Exactly solvable pieces for the spin-5/2 Heisenberg model on a modulated kagome lattice, J = (1/3, 1, 1/2)

Spins 5/2 sit on an infinite kagome lattice with a periodic pattern of couplings. Its 2D cell has nine sites (A1 to A6, B1 to B3), and B3(0,−1) is B3 shifted by (0,−1) cells. Each cell's 18 bonds form three symmetry classes:
class 1, J₁ = 1/3: A1–B1, A2–B2, A3–B2, A4–B3, A5–B1, A6–B3 (making three-site paths)
class 2, J₂ = 1: A1–B3(0,−1), A2–B1, A3–B1(−1,1), A4–B2, A5–B3, A6–B2(1,0) (making three-site paths)
class 3, J₃ = 1/2: A1–A2, A1–A4(0,−1), A2–A6(−1,0), A3–A4, A3–A5(−1,1), A5–A6 (making hexagons)
H = Σ J Sᵢ·Sⱼ counts each bond once, with ħ = 1. Bound the ground-state energy per site, e.

Decimal bounds are rounded outwards (lower ones down, upper ones up). Gaps and percentages come from the printed numbers.

Let cₖ be the mean of ⟨S·S⟩ over class k. The classes have 2/3, 2/3 and 2/3 bonds per site, so e = (2/9)c₁ + (2/3)c₂ + (1/3)c₃. An operator inequality on a small piece, averaged over its symmetry copies, constrains c₁, c₂ and c₃ in any state. Minimizing e under such constraints gives a lower bound. A piece's sites are numbered as listed, and a sum of spins shares its letter with its quantum number.

Single bonds allow −35/4 ≤ c₁, c₂, c₃ ≤ 25/4, so e ≥ −385/36, with the optimum c = (−35/4, −35/4, −35/4).

Stars.
(a) On the two-arm star {B1, A2, A3(1,−1)}, K = S₂+S₃ and T = S₁+K give S₁·K = (1/2)T(T+1) − (1/2)K(K+1) − 35/8, with minimum −15 at (K, T) = (5, 5/2) (next −25/2 at (4, 3/2), then −23/2 at (5, 7/2)). Its two bonds of class 2 give 2c₂ ≥ −15, which the last optimum's −35/2 violates.
(b) On the three-arm star {A1, A2, A4(0,−1), B3(0,−1)}, K = S₂+S₃+S₄ and T = S₁+K give S₁·K = (1/2)T(T+1) − (1/2)K(K+1) − 35/8, with minimum −85/4 at (K, T) = (15/2, 5) (next −75/4 at (13/2, 4), then −65/4 at (11/2, 3)). Its bonds 1–4 (class 2) and 1–2, 1–3 (class 3) give c₂ + 2c₃ ≥ −85/4, which the last optimum's −105/4 violates.
(c) The three-arm star {B1, A1, A2, A3(1,−1)} has the levels of (b). Its bonds 1–2 (class 1) and 1–3, 1–4 (class 2) give c₁ + 2c₂ ≥ −85/4, which the last optimum's −105/4 violates.
By (a), (b) and (c), e = (1/36)(2c₂) + (1/6)(c₂ + 2c₃) + (2/9)(c₁ + 2c₂) ≥ −5/12 − 85/24 − 85/18 = −625/72, now at c = (−25/4, −15/2, −55/8).

Simplices.
(d) On the triangle {A1, A2, B1}, T = S₁+S₂+S₃ gives S₁·S₂ + S₁·S₃ + S₂·S₃ = (1/2)T(T+1) − 105/8, with minimum −51/4 at T = 1/2 (next −45/4 at 3/2, then −35/4 at 5/2). Its bonds 1–3 (class 1), 2–3 (class 2) and 1–2 (class 3) give c₁ + c₂ + c₃ ≥ −51/4, which the last optimum's −165/8 violates.
By (a), (b) and (d), e = (7/36)(2c₂) + (1/18)(c₂ + 2c₃) + (2/9)(c₁ + c₂ + c₃) ≥ −35/12 − 85/72 − 17/6 = −499/72, now at c = (13/8, −15/2, −55/8).

Pieces with weighted inner bonds.
(e) On the triangle {A1, A4(0,−1), B3(0,−1)}, K = S₂+S₃ and T = S₁+K give 2S₁·K + S₂·S₃ = T(T+1) − (1/2)K(K+1) − 35/2, with minimum −95/4 at (K, T) = (4, 3/2) and (5, 5/2) (next −91/4 at (3, 1/2), then −79/4 at (2, 1/2) and (3, 3/2)). Its bonds 2–3 (class 1), 1–3 (class 2) and 1–2 (class 3), counted with their weights, give c₁ + 2c₂ + 2c₃ ≥ −95/4, which the last optimum's −217/8 violates.
(f) On the bow tie {A1, A4(0,−1), B3(0,−1), A2, B1}, K = S₂+S₃, L = S₄+S₅, M = K+L and T = S₁+M give 4S₁·M + 5S₄·S₅ + 2S₂·S₃ = 2T(T+1) − 2M(M+1) + (5/2)L(L+1) + K(K+1) − 315/4, with minimum −385/4 at (K, L, M, T) = (4, 1, 5, 5/2), (4, 2, 6, 7/2), (5, 1, 6, 7/2) and (5, 2, 7, 9/2) (next −377/4 at (3, 1, 4, 3/2) and (3, 2, 5, 5/2)). Its bonds 1–5, 2–3 (class 1), 1–3, 4–5 (class 2) and 1–2, 1–4 (class 3), counted with their weights, give 6c₁ + 9c₂ + 8c₃ ≥ −385/4, which the last optimum's −451/4 violates.
By (a), (e) and (f), e = (11/72)(2c₂) + (1/18)(c₁ + 2c₂ + 2c₃) + (1/36)(6c₁ + 9c₂ + 8c₃) ≥ −55/24 − 95/72 − 385/144 = −905/144, now at c = (25/8, −15/2, −95/16).

Trial states give upper bounds.
Point the spins in a plane, with A1 at 0°, A2 at 135°, A3 at 225°, A4 at 15°, A5 at 255°, A6 at 90°, B1 at 300°, B2 at 180°, B3 at 60°, and turn them by 105° and 225° per cell along the two axes. Then c₁ = (25/24)cos 30° + (25/6)cos 45° + (25/24)cos 60°, c₂ = (25/4)cos 165° and c₃ = (25/24)cos 135° + (25/6)cos 150° + (25/24)cos 165°, so e ≤ −4.8374.
Put A4, A6, B1 and B3 down and A1, A2, A3, A5 and B2 up in every cell. Then 2 of 6, 6 of 6 and 4 of 6 bonds are antiparallel, so c = (25/12, −25/4, −25/12) and e ≤ −475/108 < −4.3981.
On each antiparallel bond of class 2 or 3, with i up and j down, now apply exp(−2iθ SˣᵢSʸⱼ), and write s = sin θ, u = cos θ. These gates commute, and a partner of spin S shortens a site's mean spin by u^(2S). Summing 2S over a site's partners gives m = 10 (A1, A2, A3, A5, B1, B2, B3) and 15 (A4, A6). With g = uᵐ⁻¹, a gated bond's ⟨S·S⟩ is multiplied by gᵢgⱼ + s(gᵢ + gⱼ), and any other's by u^(2S) for each partner that its ends don't share:
  c₁ = (25/12)u¹⁰ + (25/12)u¹⁵ − (25/12)u²⁰
  c₂ = −(25/6)u¹⁸ − (25/12)u²³ − (125/12)su⁹ − (25/12)su¹⁴
  c₃ = (25/12)u²⁰ − (25/6)u²³ − (25/6)su⁹ − (25/6)su¹⁴
At s = 0.11, c ≈ (2.0173, −6.8406, −2.6326) and e ≤ −4.9896.
Or isolate the two-arm stars {B3(0,−1), A1, A5(0,−1)}, {B1, A2, A3(1,−1)} and {B2, A4, A6(−1,0)}, repeated in every cell. Rotation-averaged ground states make all other bonds vanish. On {B3(0,−1), A1, A5(0,−1)}, the levels are those of (a). So e ≤ (−3 × 15)/9 = −5.

Each row keeps the pieces above it, except in the last column. Gaps run from the exact fractions above to the −5 of the product of pieces, relative to its magnitude.
pieces added | inequalities kept for these pieces (the strongest for each left side) | e ≥ | gap | e ≥ from these and single bonds
single bonds | 6 | −10.6945 | 114% | −10.6945
stars | 12 | −8.6806 | 74% | −8.6806
simplices | 1 | −6.9306 | 39% | −7.6945
pieces with weighted inner bonds | 155 | −6.2848 | 26% | −6.5278
The last column also rests on:
  2c₁ + 7c₂ + 2c₃ ≥ −245/4, from weights 7 (2–3) and 2 (1–2, 1–3) on the triangle {A1, A2, B1}
  for simplices, e = (4/9)c₂ + (1/9)c₃ + (2/9)(c₁ + c₂ + c₃) ≥ −35/9 − 35/36 − 17/6 = −277/36
  for pieces with weighted inner bonds, e = (1/18)c₂ + (1/9)(c₁ + 2c₂ + 2c₃) + (1/18)(2c₁ + 7c₂ + 2c₃) ≥ −35/72 − 95/36 − 245/72 = −235/36
Of the inequalities kept in all rows together, 161 aren't printed above, as no bound in the table needs them.

So −6.2848 ≤ e ≤ −5.0000. The product of pieces, with c = (0, −15/2, 0), leaves slack 0 in (a), 35/4 in (e) and 115/4 in (f). Multiplied by 11/72, 1/18 and 1/36, that is 0%, 38% and 62% of the gap of 185/144. With e ≤ −5, single bonds and the lettered inequalities force −7.500 ≤ c₂ ≤ −3.333; c₃ ≤ 4.167.

Varying J₁ alone also uses:
  c₁ + 2c₂ + 4c₃ ≥ −145/4, from weights 2 (1–2, 1–3, 1–4) and 1 (3–4) on the tailed triangle {A1, A2, A4(0,−1), B3(0,−1)}
  4c₁ + 2c₂ + c₃ ≥ −145/4, from weights 2 (1–2, 1–3, 1–4) and 1 (3–4) on the tailed triangle {B1, A5, A1, A2}
  4c₁ + 4c₂ + 2c₃ ≥ −85/2, from weights 2 (1–2, 1–3, 1–4, 1–5) and 1 (2–3, 4–5) on the bow tie {B1, A1, A2, A5, A3(1,−1)}
  16c₁ + 16c₂ + 10c₃ ≥ −335/2, from weights 8 (1–2, 1–3, 1–4, 1–5) and 5 (2–3, 4–5) on the bow tie {B1, A1, A2, A5, A3(1,−1)}
  13c₁ + 18c₂ + 16c₃ ≥ −765/4, from weights 10 (4–5), 8 (1–2, 1–3, 1–4, 1–5) and 5 (2–3) on the bow tie {A1, A4(0,−1), B3(0,−1), A2, B1}
The bound is then a broken line:
J₁ | optimal c | e ≥
0 to 1/8 | (25/4, −15/2, −55/8) | −175/24 + (25/6)J₁
1/8 to 1/4 | (15/4, −15/2, −25/4) | −85/12 + (5/2)J₁
1/4 to 3/8 | (25/8, −15/2, −95/16) | −335/48 + (25/12)J₁
3/8 to 13/32 | (5/4, −15/2, −145/32) | −625/96 + (5/6)J₁
13/32 to 4/5 | (−395/252, −15/2, −565/252) | −4345/756 − (395/378)J₁
4/5 to 1 | (−15/4, −15/2, 5/4) | −55/12 − (5/2)J₁
1 to 2 | (−15/2, −15/4, 5/4) | −25/12 − 5J₁